Eleven electrons with spin and two valleys in a two-dimensional parabolic dot

N = 11 electrons with spin and two valleys have H = Σ½(pᵢ² + rᵢ²) + ΣV(rᵢⱼ) on ℝ², in oscillator units, with V = 10/r for each of 55 pair distances r. E is the ground-state energy.

Bounds are rounded outwards (lower ones down, upper ones up), and the constants in the tangent and Onsager bounds in the safe direction. Gaps come from the printed numbers.

Filling shells gives 4 × 1 + 7 × 2 = 18 for V = 0, of which 17 is internal. Keeping fractions x of the internal kinetic energy and y of the trap leaves 17√(xy).

Tangent: convexity in r² gives 1/r ≥ 3/(2 × 4.85) − r²/(2 × 4.85³). Over 55 pairs that uses 11 × 10/4.85³ ≤ 0.96421 of the trap, so E ≥ 1 + 17√0.03579 + 825/4.85, at least 174.31.

Pairs: give them 0.9 of the kinetic energy and 0.99 of the trap, as 1.8p²/11 + 0.99r²/22 + 10/r each. Its levels are certified to be at least 3.2683 if even and 3.2755 if odd, and the Young diagram [4²,3] allows the most even pairs, (55 + 5)/2 = 30. So E ≥ 1 + 17√(0.1 × 0.01) + 30 × 3.2683 + 25 × 3.2755 ≥ 181.47. Giving them everything, as Hall and Post do, yields 182.01, which is better.

Onsager: centre a countercharge 11 on the centre of mass, ρ = 0, with surface density ∝ √(6.45² − ρ²). In the plane its potential is at least 8.25π(1 − ρ²/83.205)/6.45, and its self-energy is 36.3π/6.45. Spreading each electron on a sphere of radius 6.45/√33 costs at most √33/6.45. As field energy is positive, ΣV + 0.9658834 × ½Σρᵢ² ≥ 10 × (26.52088 − 9.79693) up to rounding, so E ≥ 1 + 17√0.0341166 + 167.23950, at least 171.37.

From above, average the C(8, 7) determinants of least quanta at internal frequency Ω. By relative quanta q, with 1/r in units of √(πΩ/2):
q | pairs | ⟨1/r⟩ | product
0 | 93/4 | 1 | 23.250
1 | 25 | 1/2 | 12.500
2 | 27/4 | 1/2 | 3.375
The sum is 39.125, so the energy is 1 + 8.5(Ω + 1/Ω) + 490.359√Ω, and Ω = 0.11 gives E ≤ 241.85.

Relative to the shift 241.85 − 18, the gaps are 30% for the tangent, 27% for pairs and 31% for Onsager, so 182.01 ≤ E ≤ 241.85.

For other N:
N | free | tangent point | tangent bound | radius | Onsager | Ω | upper
5 | 6 | 3.75 | 42.13 | 5 | 34.15 | 0.13 | 60.10
10 | 16 | 4.7 | 147.49 | 6.25 | 142.36 | 0.11 | 204.74
12 | 20 | 4.95 | 202.95 | 6.6 | 202.79 | 0.1 | 281.25
22 | 50 | 6.05 | 577.68 | 8.05 | 632.85 | 0.09 | 797.02